Ground-state energy of soft matter in 3 dimensions with the harmonic contact repulsion max(0, 1 − r/1.7)²

Identical classical particles lie in 3 dimensions at mean density 1, with the pair energy v(r) = max(0, 1 − r/1.7)². They may coincide. Bound e₀, the infimum of the energy per particle e over all periodic configurations, with any cell and any number of particles in it.

Bounds are rounded outwards (lower ones down, upper ones up). Unless stated otherwise, gaps come from the printed bounds.

Poisson summation gives, for any smooth and rapidly falling radial h,
e = [ĥ(0) − h(0)]/2 + ½ Σ n (v − h)(r) + ½ Σ m ĥ(k),
where n is the mean number of partners at distance r, m ≥ 0 is the Bragg intensity at |k| > 0 (1 for each reciprocal vector of a lattice), and transforms use exp(−2πik·x). The first term is Cohn and Kumar's bound if h ≤ v and ĥ ≥ 0. Numerically v̂(0) = 2.058, and v̂ stays above −10⁻⁵ up to k = 4.

The best trial crystal from a wider scan, and four of its rivals, with each pair on a site costing v(0) = 1. Both v and e use the unrounded r, and e covers all shells, with the tail bounded.
crystal | per site | first three r (n) on other sites | v(r) | e, at most
diamond | 1 | 0.866 (4), 1.414 (12), 1.658 (12) | 0.241, 0.0283, 0.000601 | 0.6545
simple cubic | 1 | 1 (6), 1.414 (12), 1.732 (8) | 0.170, 0.0283, 0 | 0.6783
fcc | 1 | 1.122 (12), 1.587 (6), 1.944 (24) | 0.115, 0.00439, 0 | 0.7057
bcc | 2 | 1.375 (16), 1.587 (12), 2.245 (24) | 0.0366, 0.00439, 0 | 0.820
A15 | 2 | 1.26 (3), 1.409 (12), 1.543 (12) | 0.0670, 0.0294, 0.00852 | 0.828

A certificate of degree 3. With x = 0.5πr² and y = πk²/0.5, the transform takes x, x², x³ times e⁻ˣ to 1.5 − y, 3.75 − 5y + y², 13.125 − 26.25y + 10.5y² − y³ times 0.5^(−3/2) e⁻ʸ. So
h = (0.657 + 0.1x + 0.0276x² − 0.0204x³) e⁻ˣ has
ĥ = 0.5^(−3/2) (0.64275 + 0.2975y − 0.1866y² + 0.0204y³) e⁻ʸ.
Interval arithmetic proves h ≤ v and ĥ ≥ 0. It's nearly tight at r = 0.81 (v = 0.2741, h = 0.2737), r = 1.57 (v = 0.005848, h = 0.005701) and k = 0.91 (ĥ = 0.00019). With ĥ(0) = 1.8180 it gives e₀ ≥ 0.580.

Higher degrees, verified in the same way, with the best of five widths. Gaps are relative to the correlation energy, 0.3745, by which the upper bound undercuts the 1.029 of uncorrelated particles. The shells (uncertified) are the first with a weight over 0.001 in the relaxed optimum, the cheapest n, m ≥ 0 that obey Poisson's formula to that degree. No configuration need have them.
degree | x/πr² | r (n) | k (m) | lower bound | gap | seconds (for that width)
3 | 0.5 | 0.813 (3.64), 1.571 (31.3) | 0.912 (6.99) | 0.5841 | 19% | 0.08
7 | 0.8 | 0.891 (3.37), 1.074 (3.09), 1.604 (24.9) | 0.863 (3.51), 1.428 (19.4) | 0.6325 | 5.9% | 0.1
15 | 0.8 | 0.942 (5.59), 1.205 (0.7), 1.585 (23.1) | 0.861 (3.34), 1.414 (18.8) | 0.6386 | 4.2% | 0.1
27 | 1 | 0.94 (5.55), 1.207 (0.76), 1.585 (23) | 0.861 (3.35), 1.414 (18.8) | 0.6387 | 4.2% | 0.3
41 | 1 | 0.941 (5.55), 1.206 (0.76), 1.585 (23) | 0.861 (3.34), 1.414 (18.8) | 0.6387 | 4.2% | 0.7
So 0.6387 ≤ e₀ ≤ 0.6545.

The gap, from unrounded values, shell by shell in the best trial state:
shell | n or m | share of gap
r = 0.866 | 4 | 2.9%
r = 1.414 | 12 | 9.2%
r = 1.658 | 12 | 13.2%
k = 0.866 | 4 | 0.3%
k = 1.414 | 12 | under 0.1%
k = 1.658 | 12 | 63.7%
Farther shells supply 10.7%.

The last h also proves e₀ ≥ 0.9946ρ − 0.3559 at every density ρ.

The relaxed optimum ignores that particles are indivisible. Its shells, unrounded, give the count X in a random ball of volume 2.5 the variance 0.209, but an integer with that mean has at least 0.25. Averaging (X − 2)(X − 3) ≥ 0 gives Yamada's condition Σ n γ(r) ≥ 4, where γ is the overlap of two such windows, which ends at r = 1.684. So h + λγ ≤ v adds 2λ to the bound. With λ ≈ 0.16 and a new h of degree 41, 0.6410 ≤ e₀ ≤ 0.6545, which closes 15% of the gap. The first shells move to r (n) = 0.981 (6.47), 1.283 (0.99), 1.608 (22.3), 2.212 (21.5).